Lower bounds from smaller clusters, for α p p̄ K⁻ K⁻

Five point charges move in continuous three-dimensional space, with H = Σ pᵢ²/2mᵢ + Σᵢ<ⱼ qᵢqⱼ/rᵢⱼ and ħ = 1. Particles 1 to 5 are α, p, p̄, K⁻, K⁻, with charges +2, +1, −1, −1, −1 and masses 35.28, 8.88, 8.88, 4.672, 4.672 in muon masses, so that energies are in muonic hartree. Only Coulomb forces act, and nothing decays. E is the bottom of the spectrum, at zero total momentum, with identical particles symmetric in space. Labels such as 13 name groups of particles. Bound E by splitting H.

Bounds are rounded outwards (lower ones down, upper ones up), with each ν in the sums over pairs rounded down. Gaps, and percentages of them, come from the printed numbers.

If H is split into pieces, E is at least the sum of their ground energies. An attraction −g/r with kinetic energy νk²/2, where the momentum k is conjugate to the separation, has the ground energy −g²/(2ν). An isolated pair has ν = 1/mᵢ + 1/mⱼ:
attracting pairs | g | ν | energy alone
13 | 2 | 1/35.28 + 1/8.88 | −14.19
14, 15 | 2 | 1/35.28 + 1/4.672 | −8.251
23 | 1 | 1/8.88 + 1/8.88 | −2.22
24, 25 | 1 | 1/8.88 + 1/4.672 | −1.531

Drop the repulsions (12, 34, 35, 45) and divide each particle's kinetic energy equally among its attractions. Rounded down, the pairs get ν₁₃ = 0.06575; ν₁₄ = ν₁₅ = 0.1164; ν₂₃ = 0.09384; ν₂₄ = ν₂₅ = 0.1445, so E ≥ −½[4/0.06575 + 2 × 4/0.1164 + 1/0.09384 + 2 × 1/0.1445] ≥ −77.032. Better, particle 1 gives all to 13; 2 gives 0.68 to 23, 0.16 to 24 and 0.16 to 25; 3 gives all to 13; 4 gives 0.72 to 14 and 0.28 to 24; 5 gives 0.72 to 15 and 0.28 to 25. Then ν₁₃ = 0.1409; ν₁₄ = ν₁₅ = 0.1541; ν₂₃ = 0.07657; ν₂₄ = ν₂₅ = 0.07794, and E ≥ −½[4/0.1409 + 2 × 4/0.1541 + 1/0.07657 + 2 × 1/0.07794] ≥ −59.512.

At zero total momentum p₁ can be eliminated, and any combination Σcₙpₙ with cⱼ − cᵢ = 1 (and c₁ = 0) is conjugate to the separation of i and j. A semidefinite program picks
k₁₃ = 0.3p₂ + p₃ + 0.151p₄ + 0.151p₅, ν₁₃ = 0.1311
k₁₄ = 0.188p₂ + 0.064p₃ + p₄ + 0.082p₅, ν₁₄ = 0.201
k₁₅ = 0.188p₂ + 0.064p₃ + 0.082p₄ + p₅, ν₁₅ = 0.201
k₂₃ = −0.732p₂ + 0.268p₃ − 0.112p₄ − 0.112p₅, ν₂₃ = 0.106
k₂₄ = −0.479p₂ − 0.04p₃ + 0.521p₄ − 0.068p₅, ν₂₄ = 0.126
k₂₅ = −0.479p₂ − 0.04p₃ − 0.068p₄ + 0.521p₅, ν₂₅ = 0.126
To three decimals, Σνk² is 0.141p₂² + 0.141p₃² + 0.241p₄² + 0.241p₅² + 0.056p₂·p₃ + 0.056p₂·p₄ + 0.056p₂·p₅ + 0.057p₃·p₄ + 0.057p₃·p₅ + 0.057p₄·p₅, and twice the kinetic energy is 0.141p₂² + 0.141p₃² + 0.242p₄² + 0.242p₅² + 0.057p₂·p₃ + 0.057p₂·p₄ + 0.057p₂·p₅ + 0.057p₃·p₄ + 0.057p₃·p₅ + 0.057p₄·p₅. Unrounded, the latter minus the former is positive semidefinite. So E ≥ −½[4/0.1311 + 2 × 4/0.201 + 1/0.106 + 2 × 1/0.126] ≥ −47.810.

A triple can also keep part of a repulsion. Each takes a positive part of the kinetic form, which fixes its three ν (rounded here, with their shares of the isolated values; the rest of each is spent in triples that lack that pair). Its energy is at least inf (hφ)/φ for its Hamiltonian h and any φ > 0 (Barta). Here log φ is a polynomial of 255 terms in compactified distances, and Bernstein expansions verify the infimum. With optimized shares:
134 (and likewise 135): potential −0.71/r₁₃ − 1.12/r₁₄ + 1/r₃₄, with ν₁₃ = 0.04790 (34%), ν₁₄ = 0.11541 (48%), ν₃₄ = 0.09730 (30%). Its pair 14 alone would have −5.435, and the triple is above −5.4830.
145: potential −0.48/r₁₄ − 0.48/r₁₅ + 0.52/r₄₅, with ν₁₄ = 0.05623 (23%), ν₁₅ = 0.05623 (23%), ν₄₅ = 0.05667 (13%). Its pair 14 alone would have −2.049, and the triple is above −2.0738.
245: potential −0.4/r₂₄ − 0.4/r₂₅ + 0.48/r₄₅, with ν₂₄ = 0.07996 (24%), ν₂₅ = 0.07996 (24%), ν₄₅ = 0.00171 (0.40%). Its pair 24 alone would have −1.001, and the triple is above −1.0067.
123: potential −0.58/r₁₃ − 1/r₂₃ + 0.96/r₁₂, with ν₁₃ = 0.04468 (32%), ν₂₃ = 0.12834 (57%), ν₁₂ = 0.02735 (19%). Its pair 23 alone would have −3.896, and the triple is above −3.9254.
124 (and likewise 125): potential −0.4/r₁₄ − 0.6/r₂₄ + 0.52/r₁₂, with ν₁₄ = 0.06582 (27%), ν₂₄ = 0.11911 (36%), ν₁₂ = 0.01031 (7.3%). Its pair 24 alone would have −1.511, and the triple is above −1.5217.
No attraction goes to 234 or 235. So E ≥ −2 × 5.4830 − 2.0738 − 1.0067 − 3.9254 − 2 × 1.5217 ≥ −21.016.

From above, 300 correlated Gaussians give E ≤ −18.760, in ball arithmetic. Relative to that energy:
pieces | E ≥ | gap | seconds
pairs, equal shares | −77.032 | 311% | –
pairs, tuned shares | −59.512 | 217% | –
pairs, mixed momenta | −47.810 | 155% | 0.06
triples | −21.016 | 12% | 150
Thus −21.016 ≤ E ≤ −18.760, from the row for triples. Triples close 92% of the gap that pairs leave.

The rest is uncertified. The triples' own trial energies add up to −20.840, so up to about 7.8% of their gap comes from bounding them, and the rest from the splitting. With the repulsions dropped, the best triples would give about −46.3. In the Gaussian state the repulsion is 4.38 (12), 7.10 (34, 35) and 2.22 (45), or 47% of the pairs' gap of 29.050. Each triple's mean in that state exceeds its bound. The last column is the loss, relative to |E|, of the best splitting without that triple and its copies.
triple | mean | excess, over all copies | loss without it
134 (×2) | −5.1637 | 0.6386 | 37%
145 | −1.7430 | 0.3308 | 5.7%
245 | −0.5227 | 0.4840 | 3.9%
123 | −3.6908 | 0.2346 | 16%
124 (×2) | −1.2384 | 0.5666 | 18%

The relaxations' optimal ⟨1/r⟩, beside the Gaussian state's:
pairs | coupling | pairs' optimum | triples' optimum | Gaussians
12 | +2 | dropped | 2.2 | 2.19
13 | −2 | 15.3 | 10 | 13.3
14, 15 | −2 | 9.95 | 5.1 | 4.26
23 | −1 | 9.43 | 4.1 | 2.24
24, 25 | −1 | 7.94 | 3.5 | 2.64
34, 35 | +1 | dropped | 2.0 | 3.55
45 | +1 | dropped | 1.6 | 2.22